Local energies for hard-core bosons on a graph of five sites and five bonds

The bonds ⟨ij⟩ are 1–2, 2–3, 2–4, 2–5, 4–5. N bosons, at most one to a site, have H = Σ [V nᵢnⱼ − t(bᵢ†bⱼ + bⱼ†bᵢ)]. Enclose the lowest eigenvalue E₀ for
  (a) N = 2; t = 3 on 4–5 and 1 elsewhere; V = 8
  (b) N = 2; t = 1; V = 3

Bounds are rounded outwards (lower ones down, upper ones up). Percentages come from the rounded numbers as printed.

(a) No off-diagonal element is positive, so by Perron–Frobenius some ground state is nonnegative and has every symmetry. Up to the site permutations (1 3) and (4 5), the amplitudes (with their weights) are ψ₁ on 11000 (2), ψ₂ on 10100 (1), ψ₃ on 10010 (4), ψ₄ on 01010 (2), ψ₅ on 00011 (1). The weight w counts the configurations that share an amplitude. H is symmetric for the squared norm Σ wψ², and ⟨H⟩ = Σ wψ(Hψ)/Σ wψ². On the amplitudes, H acts as
  (Hψ)₁ = 8ψ₁ − ψ₂ − 2ψ₃
  (Hψ)₂ = −2ψ₁
  (Hψ)₃ = −ψ₁ − 3ψ₃ − ψ₄
  (Hψ)₄ = −2ψ₃ + 5ψ₄ − ψ₅
  (Hψ)₅ = −2ψ₄ + 8ψ₅
The row sums are 5, −2, −5, 2, 6, so E₀ ≥ −5 (Gershgorin).

For any positive ψ, the lowest level is a weighted average of the entry-by-entry ratios Hψ/ψ, as the overlap of ψ with that nonnegative ground state shows. So the least ratio is a lower bound (Barta), while ⟨H⟩ is an upper bound. ψ = (1, 1, 5, 2, 1) gives Hψ = (−3, −2, −18, −1, 4), with ratios −3, −2, −3.6, −0.5, 4. The least gives E₀ ≥ −18/5 = −3.6, and ⟨H⟩ = (−6 − 2 − 360 − 4 + 4)/(2 + 1 + 100 + 8 + 1) = −23/7 ≤ −3.2857.

ψ = (3, 2, 16, 4, 1) gives Hψ = (−10, −6, −55, −13, 0), with ratios of about −3.33, −3, −3.44, −3.25, 0. The least gives E₀ ≥ −55/16 = −3.4375, and ⟨H⟩ = (−60 − 12 − 3520 − 104)/(18 + 4 + 1024 + 32 + 1) = −3696/1079 ≤ −3.4253.

ψ = (13, 8, 70, 17, 3) gives Hψ = (−44, −26, −240, −58, −10), with ratios of about −3.38, −3.25, −3.43, −3.41, −3.33. The least gives E₀ ≥ −24/7 ≥ −3.4286, and ⟨H⟩ = (−1144 − 208 − 67200 − 1972 − 30)/(338 + 64 + 19600 + 578 + 9) ≤ −3.4267.

Hence −3.4286 ≤ E₀ ≤ −3.4267, a gap of 0.055% of the trial energy's depth below the best unsymmetrized configuration (at 0). Numerically (uncertified) E₀ ≈ −3.42682, so the lower bound has 94% of the slack.

(b) Now
  (Hψ)₁ = 3ψ₁ − ψ₂ − 2ψ₃
  (Hψ)₂ = −2ψ₁
  (Hψ)₃ = −ψ₁ − ψ₃ − ψ₄
  (Hψ)₄ = −2ψ₃ + 2ψ₄ − ψ₅
  (Hψ)₅ = −2ψ₄ + 3ψ₅
The row sums are 0, −2, −3, −1, 1, so E₀ ≥ −3.

ψ = (3, 3, 6, 4, 2) gives Hψ = (−6, −6, −13, −6, −2), with ratios of about −2, −2, −2.17, −1.5, −1. The least gives E₀ ≥ −13/6 ≥ −2.1667, and ⟨H⟩ = (−36 − 18 − 312 − 48 − 4)/(18 + 9 + 144 + 32 + 4) = −418/207 ≤ −2.0193.

ψ = (9, 9, 18, 10, 4) gives Hψ = (−18, −18, −37, −20, −8), with ratios of about −2, −2, −2.06, −2, −2. The least gives E₀ ≥ −37/18 ≥ −2.0556, and ⟨H⟩ = (−324 − 162 − 2664 − 400 − 32)/(162 + 81 + 1296 + 200 + 16) = −398/195 ≤ −2.0410.

ψ = (44, 44, 89, 49, 20) gives Hψ = (−90, −88, −182, −100, −38), with ratios of about −2.05, −2, −2.04, −2.04, −1.9. The least gives E₀ ≥ −45/22 ≥ −2.0455, and ⟨H⟩ = (−7920 − 3872 − 64792 − 9800 − 760)/(3872 + 1936 + 31684 + 4802 + 400) ≤ −2.0411.

Hence −2.0455 ≤ E₀ ≤ −2.0411, a gap of 0.22% of the trial energy's depth below the best unsymmetrized configuration (at 0). Numerically E₀ ≈ −2.04121, so the lower bound has 98% of the slack.